A spin-5 Bose gas with collision energies 5, 7, 7, 0, 3, 4: bounds for all particle numbers

N bosons of spin f = 5 share one spatial mode, so each has 11 states. With n_F the number of pairs of total spin F = 0, 2, 4, 6, 8, 10,
H = 5 n₀ + 7 n₂ + 7 n₄ + 3 n₈ + 4 n₁₀.
Bound the ground-state energy E_N for every N, and the energy per pair e = lim 2E_N/N².

Bounds are rounded outwards (lower ones down, upper ones up), and the certificate's constant and x_F terms down. Gaps and percentages come from the printed numbers.

The energy per pair is linear in the fractions x_F of pairs with each F, and any condensate bounds it from above. In one Zeeman state the x_F are squared Clebsch–Gordan coefficients, and the energies are about 4 for |5⟩, 3.526 for |4⟩, 2.430 for |3⟩, 3.812 for |2⟩, 4.160 for |1⟩ and 4.067 for |0⟩. The lowest has x = (0, 0, 0, 28/85, 24/95, 135/323) and the energy 3924/1615. Among all superpositions of two Zeeman states, the following have the two lowest interior minima. The state √p |5⟩ + √(1 − p) |−1⟩ has at most 4 p² + 4.1597 (1 − p)² + 3.0834 p(1 − p), which is at most 2.810 at p = 0.516. The state √p |4⟩ + √(1 − p) |1⟩ has at most (67/19) p² + 4.1597 (1 − p)² + (5948/1615) p(1 − p), which is at most 2.818 at p = 0.579. A search over all 11 amplitudes finds nothing below the best of these, so e ≤ 2.430, with x ≈ (0, 0, 0, 0.329, 0.253, 0.418).

For k = 1, …, 10, the rank-k multipole's square, N + 2 Σ R_k(F) n_F with the 6j symbol R_k(F) = 11{5 5 F; 5 5 k}, isn't negative. So G_k = Σ R_k(F) x_F ≥ −1/(N − 1), which tends to 0. Minimizing over the x_F under such conditions bounds e from below. Start from e ≥ 0 at x₆ = 1, and each time impose the violated one that gains most.
1. G₅ = (−156 x₀ + 22 x₂ + 40 x₄ − 59 x₆ + 66 x₈ + 9 x₁₀)/156 is −0.378 there. Imposing G₅ ≥ 0 gives e ≥ 1.416, at x₆ = 66/125 and x₈ = 59/125. In its place, G₂ (which was −0.38) would give 1.382, G₁ (which was −0.30) would give 1.058 and G₆ (which was −0.096) would give 0.437.
2. G₂ = (390 x₀ + 277 x₂ + 60 x₄ − 149 x₆ − 174 x₈ + 225 x₁₀)/390 is −0.412 there. Imposing G₂ ≥ 0 gives e ≥ 2.398, at x₆ = 144/425, x₈ = 117/475 and x₁₀ = 134/323. In its place, G₁ (which was −0.064) would give 1.591.
All 10 now hold. As Σ x_F = 1,
5 x₀ + 7 x₂ + 7 x₄ + 3 x₈ + 4 x₁₀ ≥ 2.3981 + 3.935 G₅ + 2.383 G₂ + 4.1539 x₀ + 2.3544 x₂ + 3.2263 x₄,
so for every N, 2.3981 N(N − 1) − 6.318 N ≤ 2E_N ≤ (3924/1615) N(N − 1). This certificate is rounded.

Unrounded, the best condensate has, for k ≤ 8, G₁ ≈ 0.30, G₂ ≈ 0.0026, G₃ ≈ 0.18, G₄ ≈ 0.15, G₅ ≈ 0.0064, G₆ ≈ 0.063, G₇ ≈ 0.16, G₈ ≈ 0.13. With its energy rounded up to 2.430, the excess of 0.0319 over 2.3981 comes from the certificate's terms (multiplier times value in the unrounded state), led by 3.935·0.00641 for G₅ (79%) and 2.383·0.00256 for G₂ (19%). The other 2% is rounding.

Any q of the bosons have at least the q-particle ground energy, so that energy per pair also bounds e. It can be taken for the plain H, or after subtracting the best multiples of the G_k.
q | levels | e ≥, plain | e ≥, with G_k | gap | time
2 | 6 | 0.000 | 2.398 | 2.7% | 1 ms
3 | 18 | 1.454 | 2.398 | 2.7% | 70 ms
4 | 55 | 1.664 | 2.398 | 2.7% | 0.1 s
6 | 338 | 1.988 | 2.398 | 2.7% | 0.3 s
Gaps are shares of 119/33 − 2.430, the gain over the mean pair energy. So 2.398 ≤ e ≤ 2.430. With the energy capped at that upper bound, the linear program proves that the optimal condensate has x₀ ≤ 0.008 and a spin per boson, √(30 G₁), of 2.83 to 3.03.

At finite N, the bounds on E_N are:
N | ≥ (same certificate) | ≥ (linear program at this N) | ≤ (diagonalization) | ≤ (condensate)
5 | 8.1 | 8.1 | 19.0 | 24.3
6 | 17.0 | 17.0 | 29.9 | 36.5
8 | 41.8 | 41.8 | 59.4 | 68.1
9 | 57.9 | 57.9 | 77.8 | 87.5
12 | 120.3 | 120.3 | 147.5 | 160.4